Two-electron density-matrix bounds for the beryllium hydride dimer (Be₂H₄), (8e, 12o)

The model geometry is planar D2h, with these bond lengths in Å: Be1–H1, Be1–H2, Be2–H1, Be2–H2 1.50; Be1–H3, Be2–H4 1.34. Angle: Be2–H1–Be1 86°. H is the Coulomb Hamiltonian of 8 electrons in the 12 natural orbitals of a ¹Ag CASSCF/cc-pVDZ solution, with 2 inner orbitals (1 ag, 1 b₁u) kept full. This finite model is defined by its integrals in double precision, and its lower bounds say nothing about the continuum.

Orbitals (D2h labels; main atomic weights; outer means beyond the valence shells):
1 (ag): σ(Be–H); H1/H2 1s 45%, Be 2s 43%
2 (b₁u): σ(Be1–H3, Be2–H4); H3/H4 1s 67%, Be 2s 27%
3 (ag): σ(Be1–H3, Be2–H4); H3/H4 1s 66%, Be 2p 17%
4 (b₂u): σ(Be–H); H1/H2 1s 86%, Be 2p 12%
5 (b₁u): σ*(Be1–H3, Be2–H4); Be 2s 66%, H3/H4 1s 29%
6 (ag): σ*(Be–H); Be 2s 47%, H1/H2 1s 36%
7 (ag): σ*(Be1–H3, Be2–H4); Be 2p 76%, H3/H4 1s 16%
8 (b₃g): nonbonding; Be 2p 75%, non-valence 25%
9 (b₂u): σ*(Be–H); Be 2p 81%, H1/H2 1s 12%
10 (b₂g): partly outer
11 (b₁u): nonbonding; Be 2p 78%, non-valence 18%
12 (b₃u): partly outer

The determinant Φ with occupations |222200000000⟩ lies at −31.5728 hartree. E is H's lowest singlet eigenvalue, in millihartree (mEh) from there, and −E will be called the correlation energy. How closely does each positivity condition bound E, and what does it forbid?

Energy bounds are rounded outwards (lower ones down, upper ones up). The gaps and percentages that follow come from the printed numbers, and are rounded down where marked ≥.

⟨H⟩ is linear in the one- and two-electron density matrices (the moments), so its minimum under conditions that every state obeys is a lower bound, here certified in interval arithmetic. The minimizing moments are called the optimum. With annihilators a, occupations n = a†a and their total N, ⟨B†B⟩ ≥ 0 for any linear combination B of monomials aa (D), a†a† (Q) or a†a (G). For aaa (T1) or a†aa (T2), the three-electron terms cancel in ⟨B†B + BB†⟩ ≥ 0. The moments are spin-invariant, and obey the sum rules ⟨X(N − 8)⟩ = ⟨XS_z⟩ = 0 for X = 1 or a†a. So the 8 electrons form 10 singlet and 18 triplet pairs, and the 16 holes 36 and 84. The 948 distinct moments fill blocks of these sizes.
operators | Ag | B₁g | B₂g | B₃g | Au | B₁u | B₂u | B₃u
D, Q, spin 0 | 22 | 3 | 7 | 10 | 3 | 15 | 11 | 7
D, Q, spin 1 | 10 | 3 | 7 | 10 | 3 | 15 | 11 | 7
G, spin 0 | 32 | 6 | 14 | 20 | 6 | 30 | 22 | 14
G, spin 1 | 32 | 6 | 14 | 20 | 6 | 30 | 22 | 14
T1, spin 1/2 | 102 | 42 | 59 | 83 | 42 | 101 | 84 | 59
T1, spin 3/2 | 29 | 21 | 24 | 36 | 21 | 34 | 31 | 24
T2, spin 1/2 | 310 | 126 | 178 | 250 | 126 | 306 | 254 | 178
T2, spin 3/2 | 131 | 63 | 83 | 119 | 63 | 135 | 115 | 83

H couples Φ by V = 91 mEh to a function with occupations |211210100000⟩ that lies Δ = 1762 above it, so those two alone reach about Δ/2 − √(V² + Δ²/4) = −4.7. Full CI (9,357 ¹Ag functions) gives a state Ψ with the leading weights |222200000000⟩ 0.945, |211210100000⟩ 0.0045, |211200000101⟩ 0.0037, |122101001000⟩ 0.0035, |122110010000⟩ 0.0033, |222000020000⟩ 0.0033 and occupations 1.977, 1.973, 1.971, 1.966, 0.023, 0.019, 0.016, 0.016, 0.010, 0.009, 0.009, 0.009. Ψ proves E ≤ −83.0682 and is numerically exact, so a lower bound's gap to that is its own slack. Among cheaper upper bounds, CISD (108 functions) gives −79.7, CISDT (610 functions) gives −79.9 and CISDTQ (2,302 functions) gives −83.016.

In the ladder, Pauli caps each spin orbital at one electron. An eigenvalue is the least value of a condition's mean square over B with coefficients of norm 1, and the last column has those below −10⁻⁵ of the next two conditions, at each optimum.
conditions | E ≥ | gap | gap over −E | seconds | eigenvalues
D | −2425 | 2341.9318 | 2819% | 0.3 | Q −3.0, G −12
D+Pauli | −2162 | 2078.9318 | 2503% | 0.4 | Q −1.0, G −6.0
DQ | −286 | 202.9318 | 244% | 0.4 | G −1.4, T1 −0.25
DG | −93.09 | 10.0218 | 12% | 0.6 | Q −0.018, T1 −0.019
DQG | −91.42 | 8.3518 | 10% | 0.6 | T1 −0.0069, T2 −0.011
DQG+T1 | −88.33 | 5.2618 | 6.3% | 1.7 | T2 −0.0060
DQG+T2 | −83.1804 | 0.1122 | 0.14% | 14 | T1 −0.00003
DQG+T1+T2 | −83.1757 | 0.1075 | 0.13% | 18 | –

D alone lets orbital 2 [σ(Be1–H3, Be2–H4)] hold 3.98 electrons, and Pauli closes 11% of the D gap.

The D+Pauli optimum violates Q, for example on orbitals 2 [σ(Be1–H3, Be2–H4)] and 4 [σ(Be–H)]. For B = a†₂↑a†₄↑, B†B = (1−n₂↑)(1−n₄↑) = 1 − n₂↑ − n₄↑ + n₂↑n₄↑ has the rounded mean 0.000 in Ψ, but −0.956 in that optimum. In all, Q closes 90% of the D+Pauli gap. Imposing this inequality alone gives E ≥ −2078, or 4.5% of the gain from Q. All of Q on these 2 orbitals gives E ≥ −2067, or 5.1% of that gain.

The DQ optimum violates G, for example on orbitals 2, 3 [σ(Be1–H3, Be2–H4)], 4 [σ(Be–H)] and 8 [nonbonding]. Take B₁ = a†₃↑a₄↓ and B₂ = a†₂↑a₈↓.
rounded mean of | Ψ | DQ
B₁†B₁ = (1−n₃↑)n₄↓ = n₄↓ − n₃↑n₄↓ | 0.013 | 0.136
B₂†B₂ = (1−n₂↑)n₈↓ = n₈↓ − n₂↑n₈↓ | 0.000 | 0.034
B₁†B₂ = a†₄↓a₃↑a†₂↑a₈↓ = −a†₂↑a†₄↓a₈↓a₃↑ | 0.000 | 0.213
In the last column the cross term's size exceeds the Cauchy–Schwarz limit √(0.136×0.034) = 0.068. For B = B₁ − B₂, ⟨B†B⟩ = 0.136 + 0.034 − 2×0.213 = −0.256, against 0.013 in Ψ. In all, G closes 96% of the DQ gap. Imposing this 2×2 block alone gives E ≥ −282.2, or 2.0% of the gain from G. All of G on these 4 orbitals gives E ≥ −262.4, or 12% of that gain.

The DG optimum violates Q, for example on orbitals 2, 3 [σ(Be1–H3, Be2–H4)], 4 [σ(Be–H)] and 5 [σ*(Be1–H3, Be2–H4)]. Take B₁ = a†₅↑a†₅↓, B₂ = a†₃↑a†₃↓, B₃ = a†₂↑a†₂↓ and B₄ = a†₄↑a†₄↓.
rounded mean of | Ψ | DG
B₁†B₁ = (1−n₅↑)(1−n₅↓) = 1 − n₅↑ − n₅↓ + n₅↑n₅↓ | 0.9813 | 0.9819
B₂†B₂ = (1−n₃↑)(1−n₃↓) = 1 − n₃↑ − n₃↓ + n₃↑n₃↓ | 0.0058 | 0.0130
B₃†B₃ = (1−n₂↑)(1−n₂↓) = 1 − n₂↑ − n₂↓ + n₂↑n₂↓ | 0.0066 | 0.0128
B₄†B₄ = (1−n₄↑)(1−n₄↓) = 1 − n₄↑ − n₄↓ + n₄↑n₄↓ | 0.0102 | 0.0107
B₁†B₂ = a₅↓a₅↑a†₃↑a†₃↓ = a†₃↑a†₃↓a₅↓a₅↑ | −0.0410 | −0.0532
B₁†B₃ = a₅↓a₅↑a†₂↑a†₂↓ = a†₂↑a†₂↓a₅↓a₅↑ | −0.0425 | −0.0511
B₁†B₄ = a₅↓a₅↑a†₄↑a†₄↓ = a†₄↑a†₄↓a₅↓a₅↑ | −0.0202 | −0.0336
B₂†B₃ = a₃↓a₃↑a†₂↑a†₂↓ = a†₂↑a†₂↓a₃↓a₃↑ | 0.0059 | −0.0014
B₂†B₄ = a₃↓a₃↑a†₄↑a†₄↓ = a†₄↑a†₄↓a₃↓a₃↑ | 0.0018 | −0.0086
B₃†B₄ = a₂↓a₂↑a†₄↑a†₄↓ = a†₄↑a†₄↓a₂↓a₂↑ | 0.0009 | −0.0044
For B = B₁ + 6B₂ + 4B₃ + 6B₄, the last column gives ⟨B†B⟩ = 0.9819 + 36×0.0130 + 16×0.0128 + 36×0.0107 − 12×0.0532 − 8×0.0511 − 12×0.0336 − 48×0.0014 − 72×0.0086 − 48×0.0044 = −0.3081, against 1.0445 in Ψ. In all, Q closes 17% of the DG gap. Imposing this 4×4 block alone gains next to nothing. All of Q on these 4 orbitals gains next to nothing.

The DQG optimum violates T1, for example on orbitals 1 [σ(Be–H)], 2 [σ(Be1–H3, Be2–H4)], 4 [σ(Be–H)], 8 [nonbonding] and 9 [σ*(Be–H)]. Take B₁ = a₉↑a₄↑a₁↑ and B₂ = a₈↑a₄↑a₂↑ (braces are anticommutators).
rounded mean of | Ψ | DQG
{B₁†, B₁} = n₁↑n₄↑n₉↑ + (1−n₁↑)(1−n₄↑)(1−n₉↑) = 1 − n₁↑ − n₄↑ − n₉↑ + n₁↑n₄↑ + n₁↑n₉↑ + n₄↑n₉↑ | 0.0009 | 0.0029
{B₂†, B₂} = n₂↑n₄↑n₈↑ + (1−n₂↑)(1−n₄↑)(1−n₈↑) | 0.0021 | 0.0002
{B₁†, B₂} = [n₄↑ + (1−n₄↑)]a†₁↑a†₉↑a₈↑a₂↑ = a†₁↑a†₉↑a₈↑a₂↑ | −0.0003 | −0.0019
In the last column the cross term's size exceeds the Cauchy–Schwarz limit √(0.0029×0.0002) = 0.0008. For B = B₁ + 2B₂, ⟨B†B + BB†⟩ = 0.0029 + 4×0.0002 − 4×0.0019 = −0.0039, against 0.0081 in Ψ. In all, T1 closes 37% of the DQG gap. Imposing this 2×2 block alone gains next to nothing. All of T1 on these 5 orbitals gains next to nothing.

The DQG optimum violates T2, for example on orbitals 1 [σ(Be–H)], 2 [σ(Be1–H3, Be2–H4)] and 4 [σ(Be–H)]. Take B₁ = a†₄↓a₂↑a₁↑ and B₂ = a†₁↓a₄↑a₂↑.
rounded mean of | Ψ | DQG
{B₁†, B₁} = n₁↑n₂↑(1−n₄↓) + (1−n₁↑)(1−n₂↑)n₄↓ = n₄↓ + n₁↑n₂↑ − n₁↑n₄↓ − n₂↑n₄↓ | 0.0116 | 0.0133
{B₂†, B₂} = (1−n₁↓)n₂↑n₄↑ + n₁↓(1−n₂↑)(1−n₄↑) | 0.0056 | 0.0015
{B₁†, B₂} = [n₂↑ + (1−n₂↑)]a†₁↑a†₁↓a₄↓a₄↑ = a†₁↑a†₁↓a₄↓a₄↑ | 0.0058 | 0.0055
In the last column the cross term's size exceeds the Cauchy–Schwarz limit √(0.0133×0.0015) = 0.0045. For B = B₁ − 2B₂, ⟨B†B + BB†⟩ = 0.0133 + 4×0.0015 − 4×0.0055 = −0.0027, against 0.0108 in Ψ. In all, T2 closes 99% of the DQG gap. Imposing this 2×2 block alone gains next to nothing. All of T2 on these 3 orbitals gains next to nothing.

The DQG+T1 optimum violates T2, for example on orbitals 9 [σ*(Be–H)] and 10, 12 [partly outer]. Take B₁ = a†₁₀↓a₁₂↑a₉↓ and B₂ = a†₁₂↓a₁₀↑a₉↓.
rounded mean of | Ψ | DQG+T1
{B₁†, B₁} = n₉↓(1−n₁₀↓)n₁₂↑ + (1−n₉↓)n₁₀↓(1−n₁₂↑) = n₁₀↓ − n₉↓n₁₀↓ + n₉↓n₁₂↑ − n₁₀↓n₁₂↑ | 0.0024 | 0.0041
{B₂†, B₂} = n₉↓n₁₀↑(1−n₁₂↓) + (1−n₉↓)(1−n₁₀↑)n₁₂↓ | 0.0022 | 0.0001
{B₁†, B₂} = −[n₉↓ + (1−n₉↓)]a†₁₂↑a†₁₂↓a₁₀↓a₁₀↑ = −a†₁₂↑a†₁₂↓a₁₀↓a₁₀↑ | −0.0023 | −0.0021
For B = B₁ + 2B₂, the last column gives ⟨B†B + BB†⟩ = 0.0041 + 4×0.0001 − 4×0.0021 = −0.0039, against 0.0020 in Ψ. In all, T2 closes 98% of the DQG+T1 gap. Imposing this 2×2 block alone gains next to nothing. All of T2 on these 3 orbitals gains next to nothing.

The optima's moments, here and above, are uncertified. In this selection, n with no arrow counts both spins, and S is an orbital's spin.
rounded mean of | Ψ | DQG+T1+T2 | DQG+T1 | DQG | DQ
n₁ | 1.977 | 1.977 | 1.974 | 1.973 | 1.697
n₂ | 1.973 | 1.973 | 1.971 | 1.970 | 1.396
n₃ | 1.971 | 1.971 | 1.969 | 1.968 | 1.389
n₄ | 1.966 | 1.966 | 1.963 | 1.962 | 1.646
n₅ | 0.023 | 0.023 | 0.026 | 0.026 | 0.442
n₆ | 0.019 | 0.019 | 0.019 | 0.020 | 0.192
n₇ | 0.016 | 0.016 | 0.018 | 0.019 | 0.192
n₈ | 0.016 | 0.016 | 0.019 | 0.020 | 0.272
n₉ | 0.010 | 0.010 | 0.012 | 0.013 | 0.055
n₁₀ | 0.009 | 0.009 | 0.010 | 0.010 | 0.314
n₁₁ | 0.009 | 0.009 | 0.009 | 0.009 | 0.107
n₁₂ | 0.009 | 0.009 | 0.009 | 0.009 | 0.298
a†₈↑a†₈↓a₄↓a₄↑ | −0.058 | −0.058 | −0.064 | −0.064 | −0.237
a†₆↑a†₆↓a₄↓a₄↑ | −0.049 | −0.049 | −0.056 | −0.055 | −0.138
a†₅↑a†₅↓a₂↓a₂↑ | −0.042 | −0.043 | −0.041 | −0.045 | −0.219
S₂·S₃ | −0.009 | −0.009 | −0.006 | −0.004 | 0.012
S₁·S₄ | −0.007 | −0.007 | −0.006 | −0.006 | 0.127

So −83.1757 ≤ E ≤ −83.0682. CISD provably holds at least 79.7/91.42 ≥ 87.1% of the correlation energy by DQG, and 79.7/83.1757 ≥ 95.8% by DQG+T1+T2.